Is there a complete gap above band 2 of a rectangular lattice with plane group p2mg?

An atom in the infinite continuum has H = −∇² + V with

V = 0.8 cos y − 1.5 sin x sin y.

The coordinates are the phases bᵢ·r of the cell's reciprocal basis, so ∇² = ∂x² + 2∂y², with energies in units of ħ²b₁²/2m. Reciprocal vectors G = (h, j) have integer entries, and |G|² = h² + 2j². Bound Δ = min E₃(k) − max E₂(k), over the whole Brillouin zone of the primitive cell.

Bounds are rounded outwards (lower ones down, upper ones up), and squared distances are rounded up. Percentages and bounds on Δ come from the printed numbers, unless marked “before rounding” or “by slope”.

Term by term V ≥ −(0.8×1 + 1.5×1) = −2.3, and subdividing the cell proves V ≥ v = −1.71. Treated as separate oscillators (uncertified), the wells give Δ ≈ 1.6.

well at (in units of π) | per primitive cell | V | curvatures κ | quanta √(2κ) | lowest level
(1/2, 0.66) | 2 | −1.70 | 1.32, 3.40 | 1.62, 2.61 | 0.42

Symmetry and time reversal leave 1/4 of the zone, a quadrilateral with corners Γ = (0, 0), X = (1/2, 0), Y = (0, 1/2) and S = (1/2, 1/2), where |k|² ≤ 3/4. Plane waves up to a cutoff give upper bounds. On the rest H(k) ≥ d(G) = (|G| − |k|max)² − 1.71. If every d exceeds 1.8, subtracting Σ V|G⟩⟨G|V/(d − 1.8) over them (Schur) gives a lower matrix, whose levels below 1.8 are lower bounds at every k. Where a coarse search puts the edges, the two matrices give:

G² up to | waves | least d | E₂ at Γ | E₃ at Γ
4 | 11 | (√6 − 0.866)² − 1.71 ≈ 0.8 | ≤ 0.498, no lower bound | ≤ 0.852, no lower bound
11 | 27 | (√12 − 0.866)² − 1.71 ≈ 5.0 | [0.4401, 0.4442] | [0.7938, 0.7997]
22 | 51 | (√24 − 0.866)² − 1.71 ≈ 14.6 | [0.443000, 0.443002] | [0.797937, 0.797940]

With 51 waves, the symmetry points and corners show that Δ ≤ 0.798 − 0.443 = 0.355:

k | levels for V = 0 | lower bands, roughly | E₂ | E₃
Γ | 0, 1 (×2) | −0.32 | [0.443, 0.444] | [0.797, 0.798]
X | 1/4 (×2), 9/4 (×6) | −0.09 | [−0.088, −0.087] | [1.656, 1.657]
Y | 1/2 (×2), 3/2 (×4) | −0.13 | [0.331, 0.332] | [1.010, 1.011]
S | 3/4 (×4) | 0.06 | [0.061, 0.062] | [1.081, 1.082]

In between, use that H(k) − |k|² is affine in k. Cut the domain into six cells and freeze the two lowest states of each centre. Their top Ritz value is at least E₂ and convex in k, so the corners prove E₂ ≤ 0.542:

corners | top Ritz value there
Γ, (0, 1/4), (1/4, 1/4) | 0.539, 0.485, 0.291
Γ, (1/4, 0), (1/4, 1/4) | 0.542, 0.209, 0.273
(0, 1/4), Y, (1/4, 1/4) | 0.456, 0.437, 0.363
(1/4, 0), X, (1/4, 1/4) | 0.198, −0.067, 0.279
(1/4, 1/4), Y, S | 0.324, 0.506, 0.177
(1/4, 1/4), X, S | 0.242, 0.017, 0.239

For E₃, cut the domain afresh, and in each cell add to the lower matrix a large multiple of the projector on the centre's two lowest states. That has rank two, so the least eigenvalue μ is still at most E₃. For any point c, μ − |k − c|² is concave in k, so its least value at the corners bounds the whole cell. With rounded entries this gives E₃ ≥ 0.714:

corners | μ there | c | squared distance to c | least difference
Γ, Y, (1/4, 1/4) | 0.770, 0.946, 0.997 | (0, 0.16) | 0.052, 0.232, 0.079 | 0.714
Γ, (1/4, 0), (1/8, 1/8) | 0.729, 1.117, 0.924 | Γ | 0, 0.063, 0.047 | 0.729
(1/8, 1/8), (1/4, 0), (1/4, 1/4) | 0.916, 1.137, 1.062 | (1/8, 1/8) | 0, 0.047, 0.047 | 0.916
(1/4, 0), X, (1/4, 1/4) | 1.138, 1.644, 1.038 | (0.25, 0.22) | 0.097, 0.160, 0.002 | 1.036
(1/4, 1/4), Y, S | 1.019, 0.872, 0.969 | (0.15, 0.5) | 0.135, 0.023, 0.123 | 0.846
(1/4, 1/4), X, S | 1.055, 1.620, 0.920 | (0.46, 0.46) | 0.133, 0.425, 0.005 | 0.915

Conversely, E₂ ≥ 0.443000 at Γ and E₃ ≤ 0.797940 there too, so Δ ≤ 0.354940. The slack is the distance to that, as a share of its size. Now bisect the worst cell repeatedly, each half keeping its parent's bound if that is better. Here the corner values and distances aren't rounded. For comparison, the last column uses only that √(E + 1.71) has slope at most 1 in k, with at least as many cells.

cells | max E₂ ≤ | min E₃ ≥ | Δ ≥ | slack | time | Δ ≥, by slope
2 + 2 | 0.763 | 0.561 | −0.202 | 157% | 9 ms | −2.396
6 + 6 | 0.542 | 0.717 | 0.175 | 51% | 40 ms | −1.010
24 + 24 | 0.454 | 0.797 | 0.343 | 3.4% | 0.2 s | −0.255
100 + 100 | 0.443015 | 0.797937 | 0.354922 | 0.0051% | 0.8 s | 0.173

So 0.354922 ≤ Δ ≤ 0.354940, and the gap is complete. Before rounding, the cutoff's uncertainty in the two levels behind the upper bound makes up 21% of this interval. Discarding the cells whose bounds rule them out puts the maximum within 0.018 of Γ and the minimum within 0.0056 of Γ, up to symmetry. The oscillator estimate is about 4.5 times the gap.

The same proof at other depths gives:

V scaled by | max E₂ | min E₃ | Δ
0.25 | [0.994, 0.996] | [0.841, 0.842] | [−0.155, −0.152]
0.5 | [0.835, 0.837] | [0.918, 0.919] | [0.081, 0.084]
0.75 | [0.651, 0.652] | [0.882, 0.884] | [0.230, 0.233]
1 | [0.443000, 0.443015] | [0.797937, 0.797940] | [0.354922, 0.354940]

The gap opens between 0.25 and 0.5 times this depth.